Weighted clusters for a compass-type model on a bond-depleted square lattice, K = (1, 1)

Spins 1/2 with Pauli matrices σ = (X, Y, Z) sit on an infinite square lattice with 1/4 of its bonds removed. Its 2D cell has two sites (A, B), and A(1,0) is A shifted by (1,0) cells. Each cell's three bonds form two symmetry classes:
class 1, K₁ = 1: x-bond A–A(1,0) (making chains)
class 2, K₂ = 1: y-bond A–B(0,1); z-bond A–B (making chains)
H = Σ K σᵞᵢσᵞⱼ counts each bond once. Here γ is the bond's own axis. Bound the ground-state energy per site, e.

Bounds are rounded outwards (lower ones down, upper ones up). Gaps and percentages come from the printed numbers.

Let k₁, k₂ be the means of ⟨σᵞσᵞ⟩ over each class. Then e = 0.5 k₁ + k₂. A symmetry that permutes the bonds' axes permutes X, Y and Z with them, by a rotation that includes time reversal if the permutation is odd. A site's half of its bonds splits by axis into anticommuting sums, with norms (1, 0.5, 0.5) at A and (0.5, 0.5) at B. Their squares add, so e ≥ −(1/2)√(1² + 0.5² + 0.5²) − (1/2)√(0.5² + 0.5²) ≥ −0.9660.

Any state bounds e from above. These repeat a unit along the given cell vectors, perhaps with commuting or disjoint gates on top, so that interval arithmetic can evaluate them on the infinite lattice.
optimized unit | repeated by | e ≤
four unentangled spins | (2,0) (1,−1) | −0.625 + 10⁻⁶
four spins with 6 commuting gates exp(−iθSᶻSᶻ), one a bond, in local axes | (2,0) (1,−1) | −0.7337
one 16-site cluster | (4,0) (0,2) | −0.7426
one 16-site cluster joined by four 4-site gates | (4,0) (0,2) | −0.7542

For Anderson's cluster bound, spread one cell's total couplings, 1 for k₁ and 2 for k₂, over the matching terms in a cluster, to make an operator W. Averaged over its symmetry copies, ⟨W⟩ = 2e in the ground state, so e ≥ λ/2 for its lowest eigenvalue λ. The weights can be tuned, and other terms added with weights that cancel over equivalent places, since neither changes that average. These are five of 38 clusters tried with tuned weights, each the best trade-off of bound and simplicity in its size range, except IV, picked as a weaker contrast:
I, A with three of its four neighbours: A, A(−1,0), B, B(0,1)
II, a class-1 bond with its six neighbours: A, A(1,0), A(−1,0), A(2,0), B, B(1,0), B(0,1), B(1,1)
III, A with its four neighbours and six further sites: A, A(1,0), A(−1,0), B, B(0,1), A(2,0), A(−2,0), B(1,0), B(−1,0), B(1,1), B(−1,1)
IV, B with its two neighbours and eight further sites: B, A, A(0,−1), B(0,1), B(0,−1), A(1,0), A(−1,0), A(1,−1), A(−1,−1), B(1,0), B(−1,0)
V, A with its four neighbours and eight further sites: A, A(1,0), A(−1,0), B, B(0,1), A(2,0), A(−2,0), A(3,0), A(−3,0), B(1,0), B(−1,0), B(1,1), B(−1,1)

The table has certified lower bounds on e, with the number of free weights in brackets. The gap is from a row's best bound to the best trial state's energy, relative to that energy's magnitude, 0.7542.
cluster | sites | bonds by class | equal weights | tuned weights | added pair terms | added four-site terms | gap | seconds
I | 4 | 1+2 | −0.8661 | none free | none free | none free | 15% | <0.1
II | 8 | 3+4 | −0.8334 | −0.8222 (1) | −0.8222 (6) | −0.8222 (25) | 9.0% | 0.3
III | 11 | 4+6 | −0.8214 | −0.8091 (2) | −0.8091 (21) | not run | 7.3% | 0.8
IV | 11 | 4+8 | −0.8758 | −0.8314 (2) | −0.8314 (19) | not run | 10% | 0.8
V | 13 | 6+6 | −0.9216 | −0.8091 (3) | −0.8039 (35) | not run | 6.6% | 60
On V, tuned weights close 67% of the gap from −0.9216 and added pair terms 3.1%. The 8 sites of II beat the 11 of IV by 0.0092.

Number the sites of III from 1 to 11. Each row's terms share its weight evenly.
for | terms | equal weight | mean in a ground state of that W | tuned weight
k₁ | 1–2, 1–3 | 0.5 | −0.406 | 0.8
k₁ | 2–6, 3–7 | 0.5 | −0.577 | 0.2
k₂ | 1–4, 1–5 | 2/3 | −0.600 | 1
k₂ | 2–8, 2–10, 3–9, 3–11 | 4/3 | −0.563 | 1
Equal weights let k₁ be −0.577 on 2–6 but −0.406 on the equivalent 1–2. Tuning gives these two terms the weights 0.10 and 0.40, and both means become −0.447 in a mixture of the tuned W's lowest states. With these rounded weights, interval Cholesky factorization proves W ≥ −1.6181, so e ≥ −0.8091.

The best lower bound is the table's entry for V with added pair terms, whose certificate isn't printed. So −0.8039 ≤ e ≤ −0.7542, which is 0.1292 to 0.1789 below the unentangled state's −0.625. Diagonalizing 16 sites with periods (4,0) (0,2) gives an uncertified −0.8090, which the lower bound rules out for the infinite lattice.
uncertified mean | optimum of cluster V | best trial state | difference × coefficient in e
k₁ | −0.4237 | −0.5324 | −0.0544
k₂ | −0.5920 | −0.4880 | 0.1040
The last column adds up to 0.0496, which differs from cluster V's gap of 0.0497 owing to rounding.

Retuning cluster III, without added terms, at other values of K₂ gives these bounds, beside its uncertified means:
K₂ | e ≥ | k₁ | k₂
0.25 | −0.5164 | −0.96 | −0.14
0.5 | −0.5721 | −0.83 | −0.32
0.75 | −0.6737 | −0.62 | −0.49
1.25 | −0.9622 | −0.34 | −0.63
1.5 | −1.1242 | −0.27 | −0.66
2 | −1.4605 | −0.19 | −0.68
Used as a trial state at another K₂, the original ground state has energy e + (k₂)(K₂ − 1), which can't be below that row's bound. Since e ≤ −0.7542, K₂ = 2 gives k₂ ≥ (−1.4605 + 0.7542)/1 ≥ −0.707 and K₂ = 0.5 gives k₂ ≤ (−0.5721 + 0.7542)/(−0.5) ≤ −0.364.